Hooke's atom, between two solvable couplings

Two electrons in ℝ³ have H = ½(p₁² + p₂² + r₁² + r₂²) + V in oscillator units, with V = 4/r at distance r. In atomic units that is ω = 1/16. E is the lowest level with relative angular momentum 2 (a singlet) and an unexcited centre of mass.

Bounds are rounded outwards (lower ones down, upper ones up), and λ's fraction of the way between the solvable couplings is rounded down. Relative errors come from the printed numbers.

Write the state as f(r) times the free r² exp(−r²/4). On f, H = 5 + K + V, and means ⟨…⟩ have the weight r⁶ exp(−r²/2). Here Krᵏ = k rᵏ − k(k + 5) rᵏ⁻². With V = λ/r and ε = E − 5, f = Σcₖrᵏ needs k(k + 5)cₖ = λcₖ₋₁ + (k − 2 − ε)cₖ₋₂, with c₀ = 1.

To end at degree 1 the series needs ε = 1, and then c₁ = (1/6)λ and c₂ = −1/14 + (1/84)λ². The largest zero of c₂, λ² = 6, λ ≈ 2.44949, gives the nodeless ground state f ≈ 1 + 0.4082r.

To end at degree 2 the series needs ε = 2, and then c₁ = (1/6)λ, c₂ = −1/7 + (1/84)λ² and c₃ = −(13/1008)λ + (1/2016)λ³. The largest zero of c₃, λ² = 26, λ ≈ 5.09902, gives likewise f ≈ 1 + 0.8498r + 0.1667r².

ε(λ) is concave, being a minimum of linear functions, and λ = 4 lies at least 0.58520 of the way from 2.44949 to 5.09902, so ε ≥ 1 + 0.58520 ≥ 1.5852. The two exact states, used as trial states, give the tangents 1 + 1.55051 × 0.39224 ≤ 1.6082 and 2 − 1.09902 × 0.36372 ≤ 1.6003, whose slopes are their means of 1/r. The chord can be rescaled. Give the first problem 0.43 of the relative kinetic energy and 0.359 of the trap, and the second the rest. They use 2.44949(0.43³ × 0.359)^¼ + 5.09902(0.57³ × 0.641)^¼ ≈ 3.9998 of λ, so ε ≥ (9/2)√(0.43 × 0.359) + (11/2)√(0.57 × 0.641) − 7/2 ≥ 1.5925.

At λ = 4 itself, take ε = 1.5, the best from a scan, and stop at degree 2, working with exact coefficients and rounding only for display:
f ≈ 1 + (2/3)r + (1/12)r²
(K + V − 1.5)f ≈ 0.04167r².
Both are positive, so Barta gives ε ≥ 1.5.

⟨Krᵏ⟩ = 0 and ⟨r⟩ = μ = (16/5)√(2/π) ≈ 2.553231 give ⟨r²⟩ = 7, ⟨r³⟩ = 8μ and ⟨r⁴⟩ = 63. So Barta's unrounded f has ⟨f²⟩ ≈ 11.389, mean 1.5 + 0.094634 and variance 0.000648. The series ends at degree 3 with one change of sign at λ ≈ 2.615, where the second level is therefore at least 3, and it rises with λ, so Temple subtracts 0.000648/(3 − 1.594634).

Against the estimate ε ≈ 1.59430118 from 14 powers:
method | ε | relative error
chord | ≥ 1.5852 | 0.57%
rescaled chord | ≥ 1.5925 | 0.11%
series of degree 2 | ≥ 1.5 | 5.9%
Temple | ≥ 1.59417 | 0.0082%
better tangent | ≤ 1.6003 | 0.38%
mean of Barta's f | ≤ 1.59464 | 0.021%
Hence 6.59417 ≤ E ≤ 6.59464.